Lower bounds from smaller clusters, for a biexciton with hole masses 5 and 1 and electron masses 5 and 1

Four point charges move in continuous three-dimensional space, with H = Σ pᵢ²/2mᵢ + Σᵢ<ⱼ qᵢqⱼ/rᵢⱼ and ħ = 1. Particles 1 to 4 have charges +1, −1, +1, −1 and masses 5, 5, 1, 1. E is the bottom of the spectrum, at zero total momentum. Labels such as 12 name groups of particles. Bound E by splitting H.

Bounds are rounded outwards (lower ones down, upper ones up). Gaps, and percentages of them, come from the printed numbers.

If H is split into pieces, E is at least the sum of their ground energies. An attraction −g/r with kinetic energy νk²/2, where the momentum k is conjugate to the separation, has the ground energy −g²/(2ν). An isolated pair has ν = 1/mᵢ + 1/mⱼ:
attracting pairs | g | ν | energy alone
12 | 1 | 0.4 | −1.25
14, 23 | 1 | 1.2 | −5/12
34 | 1 | 2 | −0.25

Drop the repulsions (13, 24) and divide each particle's kinetic energy equally among its attractions. Rounded down, the pairs get ν₁₂ = 0.2; ν₁₄ = ν₂₃ = 0.6; ν₃₄ = 1, so E ≥ −½[1/0.2 + 2 × 1/0.6 + 1/1] ≥ −4.6667. Better, particle 1 gives all to 12; 2 gives all to 12; 3 gives 0.67 to 23 and 0.33 to 34; 4 gives 0.67 to 14 and 0.33 to 34. Then ν₁₂ = 0.4; ν₁₄ = ν₂₃ = 0.67; ν₃₄ = 0.66, and E ≥ −½[1/0.4 + 2 × 1/0.67 + 1/0.66] ≥ −3.5002.

At zero total momentum p₁ can be eliminated, and any combination Σcₙpₙ with cⱼ − cᵢ = 1 (and c₁ = 0) is conjugate to the separation of i and j. A semidefinite program picks
k₁₂ = p₂ + 0.598p₃ + 0.402p₄, ν₁₂ = 0.387
k₁₄ = 0.082p₂ + 0.264p₃ + p₄, ν₁₄ = 0.858
k₂₃ = −0.082p₂ + 0.918p₃ + 0.182p₄, ν₂₃ = 0.858
k₃₄ = −0.026p₂ − 0.513p₃ + 0.487p₄, ν₃₄ = 1.055
To three decimals, Σνk² is 0.399p₂² + 1.199p₃² + 1.199p₄² + 0.399p₂·p₃ + 0.4p₂·p₄ + 0.399p₃·p₄, and twice the kinetic energy is 0.4p₂² + 1.2p₃² + 1.2p₄² + 0.4p₂·p₃ + 0.4p₂·p₄ + 0.4p₃·p₄. Unrounded, the latter minus the former is positive semidefinite. So E ≥ −½[1/0.387 + 2 × 1/0.858 + 1/1.055] ≥ −2.9315.

A triple can also keep part of a repulsion. Each takes a positive part of the kinetic form, which fixes its three ν (rounded here, with their shares of the isolated values; the rest of each is spent in triples that lack that pair). Its energy is at least inf (hφ)/φ for its Hamiltonian h and any φ > 0 (Barta). Here log φ is a polynomial of 255 terms in compactified distances, and Bernstein expansions verify the infimum. With optimized shares:
124 (and likewise 123): potential −0.5/r₁₂ − 0.82/r₁₄ + 0.81/r₂₄, with ν₁₂ = 0.1999 (50%), ν₁₄ = 0.5368 (45%), ν₂₄ = 0.1855 (15%). Its pair 14 alone would have −0.6263, and the triple is above −0.63078.
234 (and likewise 134): potential −0.18/r₂₃ − 0.5/r₃₄ + 0.19/r₂₄, with ν₂₃ = 0.4537 (38%), ν₃₄ = 0.9785 (49%), ν₂₄ = 0.1329 (11%). Its pair 34 alone would have −0.1277, and the triple is above −0.12927.
So E ≥ −2 × 0.63078 − 2 × 0.12927 ≥ −1.5201.

Alternatively, keep all six forces. At each distance R of its nuclei, a hydrogen molecule's electrons lie above the clamped curve W(R), which includes 1/R and is bounded below separately. Let −ε(s) be the resulting lower bound on the nuclear motion sk²/2 + W, so that ε(0) = 1.1746. Let 2 and 4 play the molecule's electrons, with an inverse mass of at least a = 0.2, and keep only the relative motion of 1 and 3, whose inverse masses, rounded down, add up to ν = 1.2. Scaling gives s = ν/a ≥ 6, and E ≥ −ε/a = −1.0118/0.2 ≥ −5.0590. Better, give a share θ of the whole potential to this molecule, with a = 0.2, and the rest to a second, of opposite charges, in which 1 and 3 play the electrons, with inverse mass b = 0.2. What is left lets the nuclei vibrate with s = (1.2 − 2b)/a ≥ 4 and (1.2 − 2a)/b ≥ 4. So E ≥ −1.0118θ²/a − 1.0118(1 − θ)²/b, whose maximum, near θ = 0.500, is at least −2.5295. The value ε = 1.0118 isn't set by the well, but is all that is proved about W beyond R = 170.

From above, the separately calculated fragments 12 + 34 give E ≤ −1.5000, which 200 correlated Gaussians don't improve. Relative to that energy:
pieces | E ≥ | gap | seconds
pairs, equal shares | −4.6667 | 211% | –
pairs, tuned shares | −3.5002 | 133% | –
pairs, mixed momenta | −2.9315 | 95% | 0.03
triples | −1.5201 | 1.3% | 41
one hydrogen molecule | −5.0590 | 237% | –
two hydrogen molecules | −2.5295 | 69% | –
Thus −1.5201 ≤ E ≤ −1.5000, from the row for triples. Triples close 99% of the gap that pairs leave.

The rest is uncertified. The triples' own trial energies add up to −1.5099, so up to about 51% of their gap comes from bounding them, and the rest from the splitting. With the repulsions dropped, the best triples would give about −2.87. The last column is the loss, relative to |E|, of the best splitting without that triple and its copies.
triple | loss without it
124 (×2) | 42%
234 (×2) | 3.8%